From DQG towards DQG+T1+T2, one inequality at a time: BiS at 2.8 Å, (7e, 6o)

The bond is stretched from 2.32 to 2.8 Å. H is the Coulomb Hamiltonian of 7 electrons in the 6 natural orbitals of a ²B₂ CASSCF/def2-SVP (core potential on Bi) solution, with 16 inner orbitals (9 a₁, 1 a₂, 3 b₁, 3 b₂) kept full. This finite model is defined by its integrals in double precision, and its lower bounds say nothing about the continuum.

Orbitals (C2v labels; main atomic weights):
1 (b₂): S 3pπ
2 (a₁): σ; S 3p 61%, Bi 6p 37%
3 (b₁): π; S 3p 59%, Bi 6p 41%
4 (b₂): Bi 6pπ
5 (b₁): π*; Bi 6p 58%, S 3p 42%
6 (a₁): σ*; Bi 6p 59%, S 3p 35%

The determinant Φ with occupations |222100⟩ and unpaired spins up lies at −610.8904 hartree. E is H's lowest doublet eigenvalue, in millihartree (mEh) from there, and −E will be called the correlation energy. Starting from the DQG lower bound, how much does each short violated inequality of type T1 or T2 buy?

Energy bounds are rounded outwards (lower ones down, upper ones up). The gaps and percentages that follow come from the printed numbers.

⟨H⟩ is linear in the one- and two-electron density matrices (the moments), so its minimum under conditions that every state obeys is a lower bound, here certified in interval arithmetic. The minimizing moments are called the optimum. With annihilators a, occupations n = a†a and their total N, ⟨B†B⟩ ≥ 0 for any linear combination B of monomials aa (D), a†a† (Q) or a†a (G). For aaa (T1) or a†aa (T2), the three-electron terms cancel in ⟨B†B + BB†⟩ ≥ 0. With S_z = S = 1/2, the sum rules are ⟨X(N↑ − 4)⟩ = ⟨X(N↓ − 3)⟩ = ⟨XS₊⟩ = 0 for X = 1 or a†a.

Full CI (54 ²B₂ functions) gives a state Ψ with the leading weights |222100⟩ 0.700, |220120⟩ 0.130, |221110⟩ 0.069, |211111⟩ 0.028, |202102⟩ 0.019, |121210⟩ 0.014 and occupations 1.967, 1.887, 1.589, 1.029, 0.413, 0.114. Another doublet lies only about 3.7 mEh higher, so an optimum may resemble a mixture of states more than Ψ. Ψ proves E ≤ −107.363 and is numerically exact, so a lower bound's gap to that is its own slack. DQG gives E ≥ −115.60, a gap of 7.7% of the correlation energy, and DQG+T1+T2 gives E ≥ −108.807 (1.3%, in 0.8 s). Each step below finds a few monomials that expose a violation in the last optimum, imposes the condition on all their combinations (a small block of its matrix), and minimizes again. Progress is given as a share of the way from DQG to DQG+T1+T2. Moments are uncertified, and those of the DQG optimum include the occupations 1.817, 1.876, 1.660, 0.933, 0.579, 0.135.

Step 1. The optimum violates T2 on orbitals 3 [π], 4 [Bi 6pπ] and 5 [π*]. For B = a†₄↑a₅↓a₃↓ (braces are anticommutators), {B†, B} = n₃↓(1−n₄↑)n₅↓ + (1−n₃↓)n₄↑(1−n₅↓) = n₄↑ − n₃↓n₄↑ + n₃↓n₅↓ − n₄↑n₅↓ has the mean 0.009 in Ψ, but −0.021 in that optimum. Then E ≥ −115.40, up by 0.20, and 2.9% of the way.

Step 2. The optimum violates T1 on orbitals 1 [S 3pπ] and 4 [Bi 6pπ]. For B = a₄↓a₄↑a₁↓, {B†, B} = n₁↓n₄↑n₄↓ + (1−n₁↓)(1−n₄↑)(1−n₄↓) = 1 − n₁↓ − n₄↑ − n₄↓ + n₁↓n₄↑ + n₁↓n₄↓ + n₄↑n₄↓ has the mean 0.004 in Ψ, but −0.011 in that optimum. Then E ≥ −115.26, up by 0.14, and 5.0% of the way.

Step 3. The optimum violates T1 on orbitals 3 [π] and 5 [π*]. Take B₁ = a₅↓a₃↓a₃↑ and B₂ = a₅↓a₅↑a₃↓.
rounded mean of | Ψ | after step 2
{B₁†, B₁} = n₃↑n₃↓n₅↓ + (1−n₃↑)(1−n₃↓)(1−n₅↓) = 1 − n₃↑ − n₃↓ − n₅↓ + n₃↑n₃↓ + n₃↑n₅↓ + n₃↓n₅↓ | 0.002 | −0.001
{B₂†, B₂} = n₃↓n₅↑n₅↓ + (1−n₃↓)(1−n₅↑)(1−n₅↓) | 0.002 | −0.002
{B₁†, B₂} = −[n₃↓n₅↓ − (1−n₃↓)(1−n₅↓)]a†₃↑a₅↑ = (1 − n₃↓ − n₅↓)a†₃↑a₅↑ | 0.000 | 0.008
The last column's −0.002 for B₂ is already impossible, and the cross term makes it worse. For B = B₁ − B₂, ⟨B†B + BB†⟩ = −0.001 − 0.002 − 2×0.008 = −0.019, against 0.004 in Ψ. Then E ≥ −115.19, up by 0.07, and 6.0% of the way.

Step 4. The optimum violates T1 on orbitals 3 [π], 5 [π*] and 6 [σ*]. Take B₁ = a₆↑a₃↓a₃↑ and B₂ = a₆↑a₅↑a₃↓.
rounded mean of | Ψ | after step 3
{B₁†, B₁} = n₃↑n₃↓n₆↑ + (1−n₃↑)(1−n₃↓)(1−n₆↑) = 1 − n₃↑ − n₃↓ − n₆↑ + n₃↑n₃↓ + n₃↑n₆↑ + n₃↓n₆↑ | 0.164 | 0.139
{B₂†, B₂} = n₃↓n₅↑n₆↑ + (1−n₃↓)(1−n₅↑)(1−n₆↑) | 0.012 | −0.001
{B₁†, B₂} = −[n₃↓n₆↑ − (1−n₃↓)(1−n₆↑)]a†₃↑a₅↑ = (1 − n₃↓ − n₆↑)a†₃↑a₅↑ | 0.023 | 0.033
The last column's −0.001 for B₂ is already impossible, and the cross term makes it worse. For B = B₁ − 3B₂, ⟨B†B + BB†⟩ = 0.139 − 9×0.001 − 6×0.033 = −0.068, against 0.134 in Ψ. Then E ≥ −115.17, up by 0.02, and 6.3% of the way.

Step 5. The optimum violates T2 on orbitals 2 [σ], 3 [π] and 6 [σ*]. Take B₁ = a†₃↑a₆↑a₂↓ and B₂ = a†₃↓a₆↓a₂↓.
rounded mean of | Ψ | after step 4
{B₁†, B₁} = n₂↓(1−n₃↑)n₆↑ + (1−n₂↓)n₃↑(1−n₆↑) = n₃↑ − n₂↓n₃↑ + n₂↓n₆↑ − n₃↑n₆↑ | 0.005 | 0.003
{B₂†, B₂} = n₂↓(1−n₃↓)n₆↓ + (1−n₂↓)n₃↓(1−n₆↓) | 0.015 | −0.002
{B₁†, B₂} = −[n₂↓ + (1−n₂↓)]a†₃↓a†₆↑a₆↓a₃↑ = −a†₃↓a†₆↑a₆↓a₃↑ | −0.003 | −0.007
The last column's −0.002 for B₂ is already impossible, and the cross term makes it worse. For B = B₁ + B₂, ⟨B†B + BB†⟩ = 0.003 − 0.002 − 2×0.007 = −0.013, against 0.014 in Ψ. Then E ≥ −115.10, up by 0.07, and 7.4% of the way.

Step 6. The optimum violates T2 on orbitals 2 [σ], 4 [Bi 6pπ] and 6 [σ*]. Take B₁ = a†₄↑a₂↓a₂↑ and B₂ = a†₄↓a₆↓a₂↓.
rounded mean of | Ψ | after step 5
{B₁†, B₁} = n₂↑n₂↓(1−n₄↑) + (1−n₂↑)(1−n₂↓)n₄↑ = n₄↑ + n₂↑n₂↓ − n₂↑n₄↑ − n₂↓n₄↑ | 0.078 | 0.168
{B₂†, B₂} = n₂↓(1−n₄↓)n₆↓ + (1−n₂↓)n₄↓(1−n₆↓) | 0.012 | −0.002
{B₁†, B₂} = −[n₂↓ + (1−n₂↓)]a†₂↑a†₄↓a₆↓a₄↑ = −a†₂↑a†₄↓a₆↓a₄↑ | 0.028 | 0.031
The last column's −0.002 for B₂ is already impossible, and the cross term makes it worse. For B = B₁ − 4B₂, ⟨B†B + BB†⟩ = 0.168 − 16×0.002 − 8×0.031 = −0.112, against 0.046 in Ψ. Then E ≥ −115.07, up by 0.03, and 7.8% of the way.

Step 7. The optimum violates T2 on orbitals 1 [S 3pπ], 3 [π], 4 [Bi 6pπ] and 5 [π*]. Take B₁ = a†₅↑a₄↓a₁↓ and B₂ = a†₃↑a₄↓a₁↓.
rounded mean of | Ψ | after step 6
{B₁†, B₁} = n₁↓n₄↓(1−n₅↑) + (1−n₁↓)(1−n₄↓)n₅↑ = n₅↑ + n₁↓n₄↓ − n₁↓n₅↑ − n₄↓n₅↑ | 0.005 | 0.003
{B₂†, B₂} = n₁↓(1−n₃↑)n₄↓ + (1−n₁↓)n₃↑(1−n₄↓) | 0.003 | 0.003
{B₁†, B₂} = −[n₁↓n₄↓ − (1−n₁↓)(1−n₄↓)]a†₃↑a₅↑ = (1 − n₁↓ − n₄↓)a†₃↑a₅↑ | 0.000 | −0.008
In the last column the cross term's size exceeds the Cauchy–Schwarz limit √(0.003×0.003) = 0.003. For B = B₁ + B₂, ⟨B†B + BB†⟩ = 0.003 + 0.003 − 2×0.008 = −0.010, against 0.008 in Ψ. Then E ≥ −115.06, up by 0.01, and 7.9% of the way.

Step 8. The optimum violates T1 on orbitals 2 [σ], 3 [π], 5 [π*] and 6 [σ*]. Take B₁ = a₆↑a₅↑a₃↓ and B₂ = a₆↓a₆↑a₂↑.
rounded mean of | Ψ | after step 7
{B₁†, B₁} = n₃↓n₅↑n₆↑ + (1−n₃↓)(1−n₅↑)(1−n₆↑) = 1 − n₃↓ − n₅↑ − n₆↑ + n₃↓n₅↑ + n₃↓n₆↑ + n₅↑n₆↑ | 0.0117 | 0.0066
{B₂†, B₂} = n₂↑n₆↑n₆↓ + (1−n₂↑)(1−n₆↑)(1−n₆↓) | 0.0012 | 0.0009
{B₁†, B₂} = −[n₆↑ + (1−n₆↑)]a†₃↓a†₅↑a₆↓a₂↑ = −a†₃↓a†₅↑a₆↓a₂↑ | −0.0008 | −0.0076
In the last column the cross term's size exceeds the Cauchy–Schwarz limit √(0.0066×0.0009) = 0.0024. For B = B₁ + B₂, ⟨B†B + BB†⟩ = 0.0066 + 0.0009 − 2×0.0076 = −0.0077, against 0.0113 in Ψ. Then E ≥ −115.02, up by 0.04, and 8.5% of the way.

Some later steps, taken in the same way:
step | type | the block's lowest eigenvalue | E ≥ | of the way | gap over −E
10 | T1 | −0.0043 | −114.98 | 9.1% | 7.1%
15 | T1 | −0.0077 | −114.83 | 11% | 7.0%
20 | T2 | −0.0026 | −114.72 | 13% | 6.9%
30 | T1 | −0.0024 | −114.47 | 17% | 6.6%
40 | T1 | −0.0041 | −114.23 | 20% | 6.4%

At step 10, withdrawing the block of step 1, 2, 3, 4, 5, 6, 7 or 8 would cost under 0.01, 0.07, 0.08, under 0.01, 0.15, 0.01, 0.03 or 0.05 mEh. After step 40, the whole matrices still have an eigenvalue of −0.015 in T1 and −0.021 in T2.